Three spinless fermions in a double well, in one dimension

Three spinless fermions (ħ = m = 1) move in the continuum on the whole line, in the potential v(x) = −6.5 exp(−(x + 1)²/0.5625) − 6 exp(−(x − 1)²/0.5625). They have the Gaussian repulsion w(r) = 4 exp(−4r²). E is the lowest level, and E′ the second level.

Bounds, including those on v, orbital energies and Onsager's cost, are rounded outwards (lower ones down, upper ones up). Gaps come from the printed numbers.

Cutting the line at ±16 with Neumann conditions can only lower E, and v ≥ −0.001 outside. With one, two or three particles out there, their repulsion dropped and the rest bounded as below, the energy is at least −8.542 − 0.001 = −8.543, −4.521 − 2 × 0.001 = −4.523 or −3 × 0.001 = −0.003. So a lower bound for |x| < 16 holds on the whole line, up to −8.543.

Inside the cuts, orbitals 1 to 7 have energies of at least −4.521, −4.045, −1.531, −0.515, 0.005, 0.006, 0.050. Dropping w gives E ≥ −4.521 − 4.045 − 1.531 = −10.097.

Onsager: w is positive definite, so the three particles with countercharges 0.7 and 0.7 at −1 and 1 have energy ≥ 0, self-terms included. In place of their repulsion, v gains 0.7w(|x + 1|) + 0.7w(|x − 1|), at a cost of ½(3 + 0.7² + 0.7²)w(0) + 0.49w(2) ≤ 7.961. The new levels inside the cuts give E ≥ −2.818 − 2.228 − 0.834 − 7.961 = −13.841, worse than dropping w.

A preliminary trial state gives E ≤ −9.46. Bazley's inequality w ≥ P[P(w + c)⁻¹P]⁻¹P − c holds for any projection P and shift c > 0. If P keeps the orbital products with energy under the cutoff −9.46 + 3c, all others stay at or above −9.46, and a finite matrix gives the bound. Projected singly, the pairs in the orbitals (1,2,3), even or odd under exchange, would trade means for harmonic means:
pair | number | ⟨w⟩ | 1/⟨1/(w + 0.3)⟩ − 0.3
(1,2) odd | 1 | 0.369 − 0.340 ≈ 0.029 | 0.009
(1,3) odd | 1 | 0.785 − 0.446 ≈ 0.339 | 0.097
(2,3) odd | 1 | 0.589 − 0.300 ≈ 0.289 | 0.081
First order is about −10.097 + 0.029 + 0.339 + 0.289 ≈ −9.440. The cutoff −8.56 keeps two states and gives −9.881. The best trial state's main configurations in the first eight orbitals have these uncertified weights.
orbitals | energy | in that matrix's lowest state | in the best trial state (hard-wall orbitals)
(1,2,3) | −4.521 − 4.045 − 1.531 = −10.097 | 1.0000 | 0.9850
(1,3,4) | −4.521 − 1.531 − 0.515 = −6.567 | left out | 0.0020
(1,2,7) | −4.521 − 4.045 + 0.050 = −8.516 | left out | 0.0013
all others | – | under 0.0005 | 0.0117

Rayleigh–Ritz with walls at ±16 gives upper bounds, and gaps are relative to w's effect, 0.606.
c | cutoff | Neumann states | lower | upper | gap | time
0.3 | −8.56 | 2 | −9.89 | −9.44 | 74% | 70 ms
1 | −6.46 | 22 | −9.73 | −9.46 | 45% | 0.097 s
1.5 | −4.96 | 57 | −9.67 | −9.46 | 35% | 0.12 s
2 | −3.46 | 208 | −9.63 | −9.47 | 26% | 0.19 s
3 | −0.46 | 758 | −9.575 | −9.491 | 14% | 0.87 s
At the fixed cutoff −3.46, c = 0.1 gives −9.91, c = 1 gives −9.69, c = 2 gives −9.63 and c = 2.2 gives only the omitted states' −3.46 − 3 × 2.2 = −10.06. Altogether −9.575 ≤ E ≤ −9.491.

The same method encloses the other state.
state | bound without w (inside the cuts) | main orbitals and weight | lower | upper | minus E
second level | −9.081 | (1,2,4), 86% | −8.696 | −8.647 | [0.795, 0.928]

Other repulsions give:
w | E | E′ − E
0.4 exp(−4r²) | [−10.0324, −10.0308] | [1.0026, 1.0066]
exp(−4r²) | [−9.9434, −9.9350] | [0.9740, 0.9954]
2 exp(−4r²) | [−9.809, −9.780] | [0.912, 0.979]
6 exp(−4r²) | [−9.45, −9.20] | [0.573, 0.919]